Covering a molecule with small reduced density matrices: 10 electrons in 8 orbitals of fulminic acid

Fulminic acid (CHNO, SMILES C#[N+][O-]). It lies along z. Bond lengths in Å: C–N 1.15; N–O 1.18; C–H 1.04. We keep 10 electrons in 8 localized RHF/cc-pVDZ orbitals, and freeze the other 12. Filled in the mean field: 1 = σ(C–H), 2 = πx(C–N), 3 = πy(C–N), 4 = px(O), 5 = py(O). Empty: 6 = πx*(C–N–O), 7 = πy*(C–N–O), 8 = σ*(C–H).

H = Σ h_pq E_pq + ½ Σ (pq|rs)(E_pq E_rs − δ_qr E_ps), where E_pq = a_p†a_q + b_p†b_q, and a and b annihilate up and down electrons. Our bounds are for this finite model, defined by these rounded integrals, with h_pq = h_qp, (pq|rs) = (qp|rs) = (rs|pq) and all others zero. Repulsion integrals under 12 were replaced by their mean field. All energies are in millihartree.
h11 = −3835, h22 = −4113, h33 = −4113, h44 = −4086, h55 = −4086, h66 = −3778, h77 = −3778, h88 = −2756, h18 = −435, h24 = −166, h26 = 238, h35 = −166, h37 = 238, h46 = −24, h57 = −24
(11|11) = 713, (11|22) = 383, (11|33) = 383, (11|44) = 202, (11|55) = 202, (11|66) = 402, (11|77) = 402, (11|88) = 664, (22|22) = 545, (22|33) = 500, (22|44) = 326, (22|55) = 318, (22|66) = 515, (22|77) = 479, (22|88) = 362, (33|33) = 545, (33|44) = 318, (33|55) = 326, (33|66) = 479, (33|77) = 515, (33|88) = 362, (44|44) = 686, (44|55) = 623, (44|66) = 388, (44|77) = 372, (44|88) = 193, (55|55) = 686, (55|66) = 372, (55|77) = 388, (55|88) = 193, (66|66) = 523, (66|77) = 485, (66|88) = 378, (77|77) = 523, (77|88) = 378, (88|88) = 684
(12|12) = 20, (13|13) = 20, (16|16) = 35, (17|17) = 35, (18|18) = 152, (23|23) = 22, (24|24) = 20, (26|26) = 142, (27|27) = 14, (35|35) = 20, (36|36) = 14, (37|37) = 142, (45|45) = 32, (46|46) = 80, (57|57) = 80, (67|67) = 19, (68|68) = 20, (78|78) = 20
(11|18) = 28, (11|24) = −42, (11|26) = 108, (11|35) = −42, (11|37) = 108, (11|46) = −74, (11|57) = −74, (22|18) = 80, (22|26) = −49, (22|37) = −43, (22|46) = −69, (22|57) = −58, (33|18) = 80, (33|26) = −43, (33|37) = −49, (33|46) = −58, (33|57) = −69, (44|18) = 28, (44|24) = 39, (44|26) = −75, (44|35) = 36, (44|37) = −72, (44|46) = 136, (44|57) = 116, (55|18) = 28, (55|24) = 36, (55|26) = −72, (55|35) = 39, (55|37) = −75, (55|46) = 116, (55|57) = 136, (66|18) = 85, (66|26) = −42, (66|37) = −38, (66|46) = −43, (66|57) = −36, (77|18) = 85, (77|26) = −38, (77|37) = −42, (77|46) = −36, (77|57) = −43, (88|18) = −18, (88|24) = −39, (88|26) = 101, (88|35) = −39, (88|37) = 101, (88|46) = −69, (88|57) = −69
(12|16) = 24, (12|28) = 13, (12|68) = 17, (13|17) = 24, (13|38) = 13, (13|78) = 17, (14|16) = −12, (15|17) = −12, (16|28) = 17, (16|68) = 23, (17|38) = 17, (17|78) = 23, (18|26) = 31, (18|37) = 31, (18|46) = −19, (18|57) = −19, (23|67) = 18, (24|26) = −49, (24|35) = 16, (24|37) = −40, (26|35) = −40, (26|37) = 114, (26|46) = −13, (26|57) = −13, (27|36) = 14, (28|68) = 15, (35|37) = −49, (37|46) = −13, (37|57) = −13, (38|78) = 15, (46|57) = 68

We want to raise a lower bound on the energy E of the lowest singlet by treating small clusters of orbitals exactly. Which clusters should they be, and how much does it matter that they agree where they overlap? The variational 2-RDM (two-electron reduced density matrix) lower bound, or bootstrap, is a semidefinite program. Its unknowns are the one- and two-body moments (expectation values), and it minimizes ⟨H⟩ under conditions that the true state meets. The moments that it finds, the minimizer, need not be those of any state. They can be taken real, and averaged over spin rotations and the changes of orbitals' signs that leave H unchanged. We start with the sum rules ⟨N⟩ = 10, ⟨E_pq N⟩ = 10⟨E_pq⟩ and ⟨S²⟩ = 0, and with ⟨O†O⟩ ≥ 0 for every O that removes two electrons (the P condition), adds two (Q) or moves one (G). At each step we try several further conditions, and keep the cheapest that gains at least two thirds as much as the best.

For orbital 1, say, α1 = a1†a1, β1 = b1†b1, α1′ = 1 − α1, n1 = E11, m1 = 2 − n1, S1 is its spin, and z1, s1 and d1 project on zero, single and double occupation. A configuration lists the number of electrons in each orbital. The upper bound comes from a trial state, here the lowest singlet eigenvector, at −23345.777. Its main configurations, with their weights rounded down, are 22222000 91.3%, 21122110 1.7%, 20222200 1.2%, 22022020 1.2%, 22211110 1.1%, 02222002 0.52%. Numbers are computed in floating point unless they are called proved. Proved bounds are rounded outwards. Unproved energies and gains can be off by 1 in their last digit, as we round them so that they add up. Working uses the printed numbers, an expectation value given without working uses the unrounded moments, and a 0 may be a small number rounded.

Step 1. P, Q and G give −23355.689, which leaves a gap of 9.912. We show a few of the moments, rounded, in units of 10⁻⁴. We mostly pick ones that differ a lot from the trial state's, or that a test below depends on.
moment | meaning | trial state | minimizer
z1 | σ(C–H) empty | 63 | 100
m1m2 | holes in σ(C–H) times holes in πx(C–N) | 20 | 144
m1m3 | holes in σ(C–H) times holes in πy(C–N) | 20 | 144
m1n8 | holes in σ(C–H) times electrons in σ*(C–H) | 262 | 391
m5n8 | holes in py(O) times electrons in σ*(C–H) | 8 | 42
E31E87 | electrons from σ(C–H) to πy(C–N) and from πy*(C–N–O) to σ*(C–H) | −176 | −271
E62E73 | electrons from πx(C–N) to πx*(C–N–O) and from πy(C–N) to πy*(C–N–O) | −2583 | −2872
Against the trial state, the minimizer changes the terms of H that move no electrons by +17.47. Among the others, it saves most on moving two electrons from πx(C–N) and πy(C–N) to πx*(C–N–O) and πy*(C–N–O) (−6.22), then a pair from σ(C–H) to σ*(C–H) (−3.71), then a pair from πx(C–N) to πx*(C–N–O) (−2.63).
With K = n6 + n7 + n8 electrons excited, ⟨K(K − 1)⟩/⟨K⟩ would be 1 for double excitations alone. It is 1.14 in the trial state and 1.49 in the minimizer, whose excitations come in larger bunches.

Erdahl's T1 condition is ⟨O†O + OO†⟩ ≥ 0 for any sum O of products of three annihilators. The three-body terms cancel. T2 is like T1, but for products of a creator followed by two annihilators. The negative eigenvalues of the whole T1 matrix, over spin orbitals, add up to −1051 in those units, with most weight on products of the orbitals 168 (9%), 178 (9%), 148 (6%) and 158 (6%). Those of T2 add up to −7458, led by 2†18 (3%), 3†18 (3%), 1†18 (3%) and 8†18 (3%).

To find the numbered tests, we scan thousands of simple inequalities at the minimizer, and pick a few that it breaks, favouring short ones with a large estimated gain.

(1) This tests the amplitude for moving two electrons from σ(C–H) and πy*(C–N–O) to πy(C–N) and σ*(C–H) with the T2 operators u = b1†a1a8 and v = b3†a1a7, writing (u,v) for ⟨u†v + vu†⟩.
(u,u) = ⟨α1β1′α8 + α1′β1α8′⟩ = ⟨½ m1 − z1 + ⅔ S1·S8⟩ = ½(203) − 100 + ⅔(−2) ≈ 0.2
(v,v) = ⟨α1β3′α7 + α1′β3α7′⟩ = ⟨½ m1 − ¼ m1m3 − ¼ m1n7 + ¼ m3n7 + ⅓ S1·S3 + ⅓ S1·S7 + ⅓ S3·S7⟩ = ½(203) − ¼(144) − ¼(173) + ¼(989) + ⅓(1) + ⅓(6) + ⅓(−147) ≈ 223
(u,v) = ⟨−a8†b3†b1a7⟩ = ⟨−⅓ E31E87 − ⅙ E81E37⟩ = −⅓(−271) − ⅙(134) = 68
For O = 5u − v, (O,O) = 25(0.2) + 223 − 10(68) = −452, which is impossible. The trial state gives 147.

(2) An odd number of electrons in σ(C–H), py(O) and σ*(C–H) leaves a net spin. With Y = m1 + m5 − n8 − 1 and T = S1 + S5 − S8, Y + 2Tz is odd, so its square is at least 1, and averaging over rotations gives 3Y² + 4T² ≥ 3.
⟨Y²⟩ = ⟨1 − m1 − m5 + 3 n8 + 2 z1 + 2 z5 + 2 d8 + 2 m1m5 − 2 m1n8 − 2 m5n8⟩ = 10000 − 203 − 330 + 3(197) + 2(100) + 2(64) + 2(95) + 2(22) − 2(391) − 2(42) = 9754
⟨T²⟩ = ⟨¾ s1 + ¾ s5 + ¾ s8 + 2 S1·S5 − 2 S1·S8 − 2 S5·S8⟩ = ¾(2) + ¾(201) + ¾(6) + 2(−7) − 2(−2) − 2(9) ≈ 129
⟨3Y² + 4T² − 3⟩ = 3(9754) + 4(129) − 30000 = −222, which is impossible. The trial state gives 214.

We can ask that a few orbitals have a positive reduced density matrix, with only the electron numbers and spins that the other orbitals can complete. Its higher moments are new unknowns, shared with any other condition on those orbitals.
A condition's cost is its number of Lagrange multipliers: one for an equation or inequality, and r(r + 1)/2 for each spin block with r rows, which makes 6304 for P, Q and G. Its least eigenvalue is that of its matrix at the current minimizer, in the moments' units, with a row for each distinct product of operators. Its gain is the rise in the bound when we add it and solve again. A density matrix has a row for each allowed state. Higher moments are chosen to make the least eigenvalue as large as possible, even where kept conditions share them.
We rank the small sets of orbitals by an estimate of their gain, and try the leading ones and a few others. Once we have kept two sets of four orbitals, we rank only sets of three, and try a set of four only if a test points to it or it was a runner-up in the last step.
condition | cost | least eigenvalue | gain
density matrix of {1,2,8} | 105 | −2.3 | 0.519
density matrix of {1,3,8} | 105 | −2.3 | 0.519
density matrix of {1,5,8} | 105 | −0.99 | 0.225
density matrix of {1,6,8} | 105 | −1.6 | 0.449
density matrix of {4,5,8} | 105 | −0.94 | 0.071
density matrix of {1,2,6,8} | 902 | −1.2 | 2.899
density matrix of {1,3,7,8} | 902 | −1.2 | 2.899
We keep the density matrix of {1,2,6,8}, and the gap falls to 7.013.

T2′ extends T2 by letting each of its two squares add its own single annihilators, on any of the same orbitals, to O. Braces limit O to some orbitals. Doublet or quartet limits O to that spin. An independent density matrix keeps its higher moments to itself, which matters only if it has two or more orbitals in common with another. Three-positivity is ⟨O†O⟩ ≥ 0 for every O with terms of degree one and three, with the three-body moments as new unknowns.
How much of that density matrix was needed? Each of these follows from it, and is tried in its place.
condition | cost | least eigenvalue | gain | part of its gain
T1 on {1,2,6,8} | 220 | −23 | 0.568 | 20%
quartet T2 on {1,2,6,8} | 300 | −28 | 1.468 | 51%
density matrices of {1,2,6}, {1,2,8}, {1,6,8} and {2,6,8} | 420 | −2.3 | 0.772 | 27%
independent density matrices of {1,2,6}, {1,2,8}, {1,6,8} and {2,6,8} | 420 | – | 0.756 | 26%
T2′ on {1,2,6,8} | 2928 | −59 | 2.504 | 86%
T1 on {1,2,6,8} plus T2′ on {1,2,6,8} | 3148 | – | 2.504 | 86%
three-positivity on {1,2,6,8} | 5732 | −52 | 2.803 | 97%

Step 2.
moment | meaning | trial state | minimizer
z1 | σ(C–H) empty | 63 | 81
m1m3 | holes in σ(C–H) times holes in πy(C–N) | 20 | 139
m1n7 | holes in σ(C–H) times electrons in πy*(C–N–O) | 39 | 172
n7n8 | electrons in πy*(C–N–O) times electrons in σ*(C–H) | 28 | 155
E62E73 | electrons from πx(C–N) to πx*(C–N–O) and from πy(C–N) to πy*(C–N–O) | −2583 | −2799
⟨K(K − 1)⟩/⟨K⟩ is 1.37, against 1.14 in the trial state.

(3) This tests the amplitude for moving two electrons from σ(C–H) and πy*(C–N–O) to πy(C–N) and σ*(C–H) with the T2 operators u = E31a8 and v = E78a8.
(u,u) = ⟨m1 − ½ m1m3 − ½ m1n8 + ½ m3n8 − 2 S1·S3⟩ = 185 − ½(139) − ½(332) + ½(85) − 2(8) = −24, which is already impossible
(v,v) = ⟨½ n7 + d8 − ½ n7n8⟩ = ½(916) + 78 − ½(155) = 458.5
(u,v) = ⟨½ E31E87⟩ = ½(−258) = −129
For O = 3u + v, (O,O) = 9(−24) + 458.5 + 6(−129) = −531.5, which is impossible. The trial state gives 307.

(4) This tests the amplitude for moving two electrons from σ(C–H) and πy*(C–N–O) to πy(C–N) and σ*(C–H) with the T2 operators u = b1†a1a8, v = b1†a3a7 and w = b3†a1a7.
(u,u) = ⟨α1β1′α8 + α1′β1α8′⟩ = ⟨½ m1 − z1 + ⅔ S1·S8⟩ = 8
(v,v) = ⟨β1′α3α7 + β1α3′α7′⟩ = ⟨½ m3 − ¼ m1m3 + ¼ m1n7 − ¼ m3n7 + ⅓ S1·S3 + ⅓ S1·S7 + ⅓ S3·S7⟩ = 17
(w,w) = ⟨α1β3′α7 + α1′β3α7′⟩ = ⟨½ m1 − ¼ m1m3 − ¼ m1n7 + ¼ m3n7 + ⅓ S1·S3 + ⅓ S1·S7 + ⅓ S3·S7⟩ = 219
(u,v) = ⟨a1†a8†a7a3⟩ = ⟨⅙ E13E87 − ⅙ E83E17⟩ = −1
(u,w) = ⟨−a8†b3†b1a7⟩ = ⟨−⅓ E31E87 − ⅙ E81E37⟩ = 64
(v,w) = ⟨−a3†b3†b1a1⟩ = ⟨−½ E31²⟩ = −24
For O = 4u − v − w, (O,O) = 16(8) + 17 + 219 − 8(−1) − 8(64) + 2(−24) = −188, which is impossible. The trial state gives 108.

condition | cost | least eigenvalue | gain if independent | gain
density matrix of {1,3,7} | 105 | −1.5 | – | 0.147
density matrix of {1,3,8} | 105 | −2.3 | 0.487 | 0.487
density matrix of {1,7,8} | 105 | −1.7 | 0.292 | 0.292
density matrix of {3,5,6} | 105 | −1.0 | – | 0.007
density matrix of {1,3,7,8} | 902 | −1.2 | 2.082 | 2.082
density matrix of {1,6,7,8} | 902 | −0.51 | 0.795 | 0.842
We keep the density matrix of {1,3,7,8}, and the gap falls to 4.931.

Step 3.
moment | meaning | trial state | minimizer
n6 | electrons in πx*(C–N–O) | 818 | 903
n7 | electrons in πy*(C–N–O) | 818 | 903
m2n6 | holes in πx(C–N) times electrons in πx*(C–N–O) | 831 | 945
S3·S6 | spin correlation of πy(C–N) and πx*(C–N–O) | 39 | 55
E62E73 | electrons from πx(C–N) to πx*(C–N–O) and from πy(C–N) to πy*(C–N–O) | −2583 | −2760

The negative eigenvalues of T1 add up to −275, led by 466 (10%), 577 (10%), 266 (9%) and 377 (9%). Those of T2 add up to −2650, led by 2†26 (3%), 3†37 (3%), 2†36 (2%) and 3†27 (2%).

(5) This tests the amplitude for moving an electron from πx(C–N) to px(O) with the T2 operators u = E36a2, v = E32a6 and w = E34a6.
(u,u) = ⟨m2 − ½ m2m3 − ½ m2n6 + ½ m3n6 − 2 S3·S6⟩ = 16
(v,v) = ⟨m2 − ½ m2m3 − ½ m2n6 + ½ m3n6 − 2 S2·S3⟩ = 225
(w,w) = ⟨m4 − ½ m3m4 + ½ m3n6 − ½ m4n6 − 2 S3·S4⟩ = 233
(u,v) = ⟨−½ m2 + ¼ m2m3 + ¼ m2n6 − ¼ m3n6 + S2·S3 − S2·S6 + S3·S6⟩ = 82
(u,w) = ⟨½ E42 − ½ E43E32 + ½ E62E46⟩ = −57
(v,w) = ⟨−E42 + ½ E42n6 + E43E32⟩ = −33
For O = 4u − v + w, (O,O) = 16(16) + 225 + 233 − 8(82) + 8(−57) − 2(−33) = −332, which is impossible. The trial state gives 569.

condition | cost | least eigenvalue | gain if independent | gain
density matrix of {2,3,6} | 105 | −0.76 | 0.055 | 0.060
density matrix of {2,3,7} | 105 | −0.76 | 0.055 | 0.060
density matrix of {2,4,6} | 105 | −0.71 | 0.013 | 0.014
density matrix of {4,5,8} | 105 | 0.16 | – | 0.000
density matrix of {1,6,7,8} | 902 | −0.14 | 0.249 | 0.403
density matrix of {2,3,4,6} | 902 | −0.36 | 0.373 | 0.373
We keep the density matrix of {1,6,7,8}, and the gap falls to 4.528.

Step 4.
moment | meaning | trial state | minimizer
n6 | electrons in πx*(C–N–O) | 818 | 902
n7 | electrons in πy*(C–N–O) | 818 | 902
m2n6 | holes in πx(C–N) times electrons in πx*(C–N–O) | 831 | 935
m4n6 | holes in px(O) times electrons in πx*(C–N–O) | 414 | 479
E62E73 | electrons from πx(C–N) to πx*(C–N–O) and from πy(C–N) to πy*(C–N–O) | −2583 | −2779
Against the trial state, the minimizer changes the terms of H that move no electrons by +11.00. Among the others, it saves most on moving two electrons from πx(C–N) and πy(C–N) to πx*(C–N–O) and πy*(C–N–O) (−4.25), then a pair from πx(C–N) to πx*(C–N–O) (−2.47), then a pair from πy(C–N) to πy*(C–N–O) (−2.47).

(6) An odd number of electrons in πx(C–N) and px(O) leaves a net spin. With Y = m2 + m4 − 2 n6 + 1 and T = S2 + S4, Y + 2Tz is odd, so 3Y² + 4T² ≥ 3.
⟨Y²⟩ = ⟨1 + 3 m2 + 3 m4 + 2 z2 + 2 z4 + 8 d6 + 2 m2m4 − 4 m2n6 − 4 m4n6⟩ = 10000 + 3(574) + 3(323) + 2(167) + 2(63) + 8(245) + 2(43) − 4(935) − 4(479) = 9541
⟨T²⟩ = ⟨¾ s2 + ¾ s4 + 2 S2·S4⟩ = ¾(240) + ¾(197) + 2(−24) ≈ 280
⟨3Y² + 4T² − 3⟩ = 3(9541) + 4(280) − 30000 = −257, which is impossible. The trial state gives 173.

condition | cost | least eigenvalue | gain if independent | gain
density matrix of {2,3,6} | 105 | −0.70 | 0.044 | 0.045
density matrix of {2,3,7} | 105 | −0.70 | 0.044 | 0.045
density matrix of {2,4,6} | 105 | −0.89 | 0.023 | 0.027
density matrix of {4,7,8} | 105 | 0.14 | 0.000 | 0.000
density matrix of {2,3,4,6} | 902 | −0.37 | 0.350 | 0.351
We keep the density matrix of {2,3,4,6}, and the gap falls to 4.177.

In one more step we solve with 4 conditions, but the one that we would keep narrows the gap by under 1%. We stop without it.

These four additions cost 3608. Leaving out each addition in turn would lose 1.501, 1.749, 0.381 and 0.351. For comparison, P, Q and G would leave 4.943 with all of T1 at a cost of 15792, or 0.740 with all of T2′ at a cost of 164856.

For the conditions that we kept, the Lagrange multipliers write H as a constant plus terms with nonnegative expectation values (a sum-of-squares certificate, too long to print). Rounding them and the trial state, checking in exact arithmetic and rounding the result outwards proves −23349.954 ≤ E ≤ −23345.776.
Evaluating the certificate in the trial state shows where the remaining gap is, rounded so as to add up: 0.068 in P, 0.566 in Q, 2.921 in G, 0.139 in the density matrix of {1,2,6,8}, 0.135 in the density matrix of {1,3,7,8}, 0.156 in the density matrix of {1,6,7,8} and 0.192 in the density matrix of {2,3,4,6}.